Band bottom of a centred rectangular array of dots and antidots with plane group c2mm

A particle in the infinite continuum has H = −∇²/(4π²) + V. The cell is spanned by perpendicular vectors of lengths 1 and 1.5, with the extra translation (1/2, 1/2). With centres in fractional coordinates, V = 30 in a square of side 0.1 (parallel to the axes) centred at (0, 0); V = −30 in squares of side 0.14 (parallel to the axes) centred at (0.2, 0.15), (0.2, 0.85), (0.3, 0.35) and (0.3, 0.65); and V = 0 elsewhere. Bound its least energy E₀.

Bounds are rounded outwards (lower ones down, upper ones up), and each term in a sum's upper bound is rounded up. Percentage widths come from the printed numbers.

The squares fill f = 2×0.1²/1.5 ≈ 0.01333333 and 8×0.14²/1.5 ≈ 0.1045333 of the cell. So ⟨V⟩ ≈ −2.736, its variance is σ² ≈ 98.5943, and −30 ≤ E₀ ≤ −2.73. Wave vectors are listed in the reciprocal basis, so exp(2πi G·r) is periodic for integers G = (h, j) with h + j even, and |G|² = h² + (4/9)j². The ground state is periodic, and every wave but the constant has kinetic energy t = |G|² ≥ 13/9. Temple's bound fails, since 13/9 − 30 doesn't exceed ⟨V⟩. Capping all those t at 13/9 lowers H to 13/9 + V minus 13/9 times the projector on the constant. So E is a lower bound if 13/9 + V − E is positive, with harmonic mean at least 13/9. At E = −28.72 that mean is 1/(0.01333333/(13/9 + 58.72) + 0.1045333/(13/9 − 1.28) + 0.88213337/(13/9 + 28.72)) ≈ 1.503.

The Fourier coefficients are V(G) = Σ V f F S, where F is the product of sin x/x at x = π × side × each Cartesian component of G, and S is the mean of exp(−2πi G·r) over the centres. Let w sum |V(G)|² over a set of equivalent G, so that by Parseval the w total σ². Off the constant, H ≥ t − 30, so by the Schur complement any E below −257/9 with Σ w/(t − 30 − E) ≤ ⟨V⟩ − E is a lower bound. Try E = −28.61, with F and w calculated from unrounded values:

G | count | t | F | S | w | w/(t − 1.39) ≤
(1, 1) | 4 | 13/9 | 0.976, 0.954 | 1, 0.182 | 0.0936 | 1.720
(0, 2) | 2 | 16/9 | 0.971, 0.944 | 1, −0.309 | 3.395 | 8.756
(2, 0) | 2 | 4 | 0.935, 0.876 | 1, −0.809 | 13.484 | 5.167
(1, 3) | 4 | 5 | 0.920, 0.848 | 1, −0.294 | 5.2863 | 1.465
(2, 2) | 4 | 52/9 | 0.908, 0.827 | 1, 0.25 | 0.3242 | 0.074
(0, 4) | 2 | 64/9 | 0.887, 0.786 | 1, −0.809 | 11.035 | 1.929
(3, 1) | 4 | 85/9 | 0.852, 0.724 | 1, −0.476 | 8.0647 | 1.002
(2, 4) | 4 | 100/9 | 0.830, 0.688 | 1, 0.655 | 4.676 | 0.482

The remaining 52.24, or 53% of σ², has t ≥ 109/9 and adds at most 4.873. The total, 25.468, is under ⟨V⟩ − E ≥ 25.873, so E₀ ≥ −28.61, which beats −28.72.

Now keep all waves below t = Λ, and write [g] for a function's matrix in them. Schur's bound subtracts ([V²] − [V]²)/(Λ − 30 − E) from [V]. Capping the kinetic energy at Λ replaces [V] by [1/(Λ + V − E)]⁻¹ − Λ + E, since a positive g is at least [1/g]⁻¹. Either way, E is a lower bound if t plus that matrix has no eigenvalue below E.

waves | Λ | Ritz (upper) | Schur | capped | width/(⟨V⟩ − E₀) | time
1 | 13/9 | −2.73 | −31.94 | −28.72 | 173% | 4 ms
7 | 4 | −5.47 | −32.02 | −26.63 | 141% | 4 ms
23 | 100/9 | −10.74 | −30.42 | −22.53 | 79% | 5 ms
69 | 277/9 | −16.29 | −21.88 | −19.05 | 18% | 9 ms
201 | 85 | −17.57 | −18.16 | −18.05 | 3.2% | 51 ms
597 | 256 | −17.716 | −17.812 | −17.806 | 0.60% | 0.5 s

So −17.806 ≤ E₀ ≤ −17.716. The table's percentages take ⟨V⟩ − E₀ as 14.98. From 69 waves on, the width falls about as Λ^−1.6. The Ritz state has kinetic energy 8.0, and 9.0×10⁻⁵% and 86% of its weight in the two sets of squares, which fill 1.3% and 10%.

Second-order perturbation theory has Σw/t ≈ 0.0648 + 1.9097 + 3.3710 + 1.0573 + 0.0561 + 1.5518 + 0.8539 + 0.4208, plus at most 4.314. Its energy, in [−16.34, −12.02], is provably too high.

At other strengths:

V scaled by | ⟨V⟩ | capped, one wave | E₀ from 201 waves
−1 | 2.74 | −28.58 | [−12.18, −11.38]
0.25 | −0.68 | −6.24 | [−1.719, −1.687]
1 | −2.74 | −28.72 | [−18.05, −17.57]
4 | −10.94 | −118.71 | [−104.1, −101.7]